Bounds from closed walks for the mass-imbalanced Hubbard model on the body-centred cubic lattice at n = 1

Spin-½ electrons move on an infinite three-dimensional lattice. The bond vectors, in the lattice basis, are (1,0,0), (0,1,0), (0,0,1), (1,1,1). Each site has eight bonds.

  H = Σ_bonds [−t↑ T↑_ij − t↓ T↓_ij] + Σ_sites U d_i,

with T↑_ij = c†_i↑ c_j↑ + h.c., T↓_ij = c†_i↓ c_j↓ + h.c., n_i = n_i↑ + n_i↓ and d_i = n_i↑ n_i↓. Here t↑ = 1, t↓ = 0.4 and U = 12. There is n = 1 electron per site, with any magnetization, and e is the ground-state energy per site. What do closed walks prove about e and ⟨d⟩?

Bounds are rounded outwards (lower ones down, upper ones up). Gaps come from the printed bounds, as does the percentage after “at least”, which is rounded down.

The Langer–Mattis bound. The lattice is bipartite, so averaging over particle–hole conjugation makes every ⟨n_iσ⟩ = ½. Then b_iσ = (2n_i,−σ − 1)c_iσ has {b, b†} = 1 and ⟨{c, b†}⟩ = 0, so c and b obey Pauli's principle as two orbitals would. Since d = (c†b + b†c)/4 + n_σ/2, H is quadratic in them apart from U/4 per site, and a level ε of the spin-up hopping matrix gives the block [[ε, 15/7], [15/7, 0]] for spin up and 0.4 times that for spin down, with U shared in the ratio of the hoppings. Filling the negative levels gives
  e ≥ 3 − avg √(0.49ε² + 9),
where avg is the mean over that matrix's spectrum. The Fermi sea of the mean hopping in a staggered magnetic field ±Δ has ⟨d_i⟩ = ¼ − m_i², m_i being its staggered shift of ⟨n_i↑⟩. With |U|m² ≥ 2Δm − Δ²/|U|,
  e ≤ 3 + Δ²/12 − avg √(0.49ε² + Δ²).

The band is ε = −2 cos k₁ − 2 cos k₂ − 2 cos k₃ − 2 cos(k₁ + k₂ + k₃). Let w count the walks of j steps to each site. Then Σw², averaged over the start, is M_2j = avg ε^2j.
  From the origin, by j:
    1: 1 on (−1,−1,−1), (−1,0,0), (0,−1,0), (0,0,−1), (0,0,1), (0,1,0), (1,0,0), (1,1,1). Σw² = 8.
    2: 8 on (0,0,0); 4 on 6 sites; 2 on 12 sites; 1 on 8 sites. Σw² = 216.
    3: 27 on 8 sites; 9 on 24 sites; 3 on 24 sites; 1 on 8 sites. Σw² = 8000.
    4: 216 on (0,0,0); 144 on 6 sites; 96 on 12 sites; 64 on 8 sites; 36 on 6 sites; 24 on 24 sites; 16 on 24 sites; 6 on 12 sites; 4 on 24 sites; 1 on 8 sites. Σw² = 343000.
    5: 1000 on 8 sites; 500 on 24 sites; 250 on 24 sites; 125 on 8 sites; 100 on 24 sites; 50 on 48 sites; 25 on 24 sites; 10 on 24 sites; 5 on 24 sites; 1 on 8 sites. Σw² = 16003008.
    6: 8000 on (0,0,0); 6000 on 6 sites; 4500 on 12 sites; 3375 on 8 sites; 2400 on 6 sites; 1800 on 24 sites; 1350 on 24 sites; 720 on 12 sites; 540 on 24 sites; 400 on 6 sites; 300 on 24 sites; 225 on 24 sites; 216 on 8 sites; 120 on 24 sites; 90 on 48 sites; 36 on 24 sites; 20 on 12 sites; 15 on 24 sites; 6 on 24 sites; 1 on 8 sites. Σw² = 788889024.
So M_2 = 8, M_4 = 216, M_6 = 8000, M_8 = 343000, M_10 = 16003008 and M_12 = 788889024.

In x = ε², the square root has negative even derivatives and positive odd ones. So Gauss's quadrature overestimates its mean, and Radau's, with an extra node at x = 0, underestimates it.
  One Gauss node, at M_2: e ≥ 3 − √(0.49 × 8 + 9) ≥ −0.5945.
  One Radau node, at M_4/M_2 = 27 with weight M_2²/M_4 = 8/27, and Δ = 5.7: 3 + 2.7075 − (19/27) × 5.7 − (8/27)√(0.49 × 27 + 32.49) gives e ≤ −0.3070.
More nodes are zeros of the orthogonal polynomials P_(j+1) = εP_j − a_j P_(j−1), with a_j = 8, 19, 271/19, 89161/5149, ≈15.008, ≈16.834. Numbers marked ≈ are rounded from exact fractions, which the later steps use. An equation with ≈ has rounded coefficients, and the nodes solve the exact one. Each sum is of weight × square root, and its bound is certified from unrounded values.
  Gauss, to M_6: 19x² − 784x + 2168 = 0 at 2.98061 and 38.28255; 0.85782 × 3.23427 + 0.14218 × 5.26863 ≈ 3.52352, so e ≥ −0.5236.
  Radau, to M_8, Δ = 5.7: 271x² − 15875x + 157625 = 0 at 12.66912 and 45.91021; 0.56565 × 5.70000 + 0.35922 × 6.22076 + 0.07513 × 7.41525 ≈ 6.01593, so e ≤ −0.3084.
  Gauss, to M_10: x³ − 73.588x² + 1200.9x − 1712.5 ≈ 0 at 1.57469, 21.55197 and 50.46094; 0.74485 × 3.12596 + 0.20921 × 4.42272 + 0.04594 × 5.80740 ≈ 3.52044, so e ≥ −0.5205.
  Radau, to M_12, Δ = 5.7: x³ − 90.422x² + 2187.1x − 11504 ≈ 0 at 7.26891, 29.49501 and 53.65806; 0.48145 × 5.70000 + 0.36027 × 6.00431 + 0.12878 × 6.85146 + 0.02950 × 7.66697 ≈ 6.01594, so e ≤ −0.3084.
Walks of 16, 24 or 32 steps give −0.5203 ≤ e ≤ −0.3084, in 0.1 s. By Radau's rule the lower formula is at most −0.5202.

Anderson's bound instead spreads one cell of H − μN over equivalent terms of an operator h on the sites 000 001 011 101 111 112, numbered from 1, and takes its lowest level over all particle numbers. Sites are named by position, so 100 is the site at (1,0,0). The best weights, at μ = 6.25, round to
  h = −1.6(T↓_12 + T↓_15 + T↓_23 + T↓_24 + T↓_26 + T↓_35 + T↓_45 + T↓_56)/8 − 4(T↑_12 + T↑_15 + T↑_23 + T↑_24 + T↑_26 + T↑_35 + T↑_45 + T↑_56)/8 + 0.5(d_1 + d_3 + d_4 + d_6)/4 + 11.5(d_2 + d_5)/2 − 0.42(n_1 + n_3 + n_4 + n_6)/4 − 5.83(n_2 + n_5)/2.
With 0, 1, 2, … electrons the lowest levels are about 0.00, −3.50, −6.42, −6.77, −6.87, −6.97, −7.063, −7.054, −7.044, −7.029, −6.76, −3.92, −0.50. The proved minimum gives e ≥ −7.0635 + 6.25 = −0.8135. A separate certificate, not shown, has less rounded coefficients, and its own minimum over all particle numbers gives −0.8134.
Below, U varies, and the best bounds' gap is relative to |upper bound|. Where it is lower, the upper bound is from a state with the down spins frozen on one sublattice.
U | Langer–Mattis | cluster | upper bound | gap
3 | −1.0104 | −1.5196 | −0.8358 | 21%
6 | −0.7769 | −1.2037 | −0.5454 | 42%
12 | −0.5203 | −0.8134 | −0.3084 | 69%
24 | −0.3023 | −0.4535 | −0.1607 | 88%
48 | −0.1598 | −0.2275 | −0.0823 | 94%
The cluster is better in no row. At large U the two formulas tend to −7.84/|U| and −3.92/|U|.

At U = 12, a Hartree–Fock state in a doubled cell (local spins up to 0.48, hardly any net spin, densities that differ by up to 0.06 on equivalent sites) improves the upper bound to −0.3449, so at least 17% of the gap between the two 32-step bounds lies on the upper side. Thus −0.5203 ≤ e ≤ −0.3449. The lower bound comes from walks of 32 steps, by a separate certificate that is not shown. Since e is concave in U with slope ⟨d⟩, the chord to U = 48 gives ⟨d⟩ ≥ (−0.1598 + 0.3449)/36 ≥ 0.005, and that to U = 6 gives ⟨d⟩ ≤ (−0.3449 + 0.7769)/6 ≤ 0.072. Uncertified, the lower formula's slope is 0.030, and the best trial state has 0.024.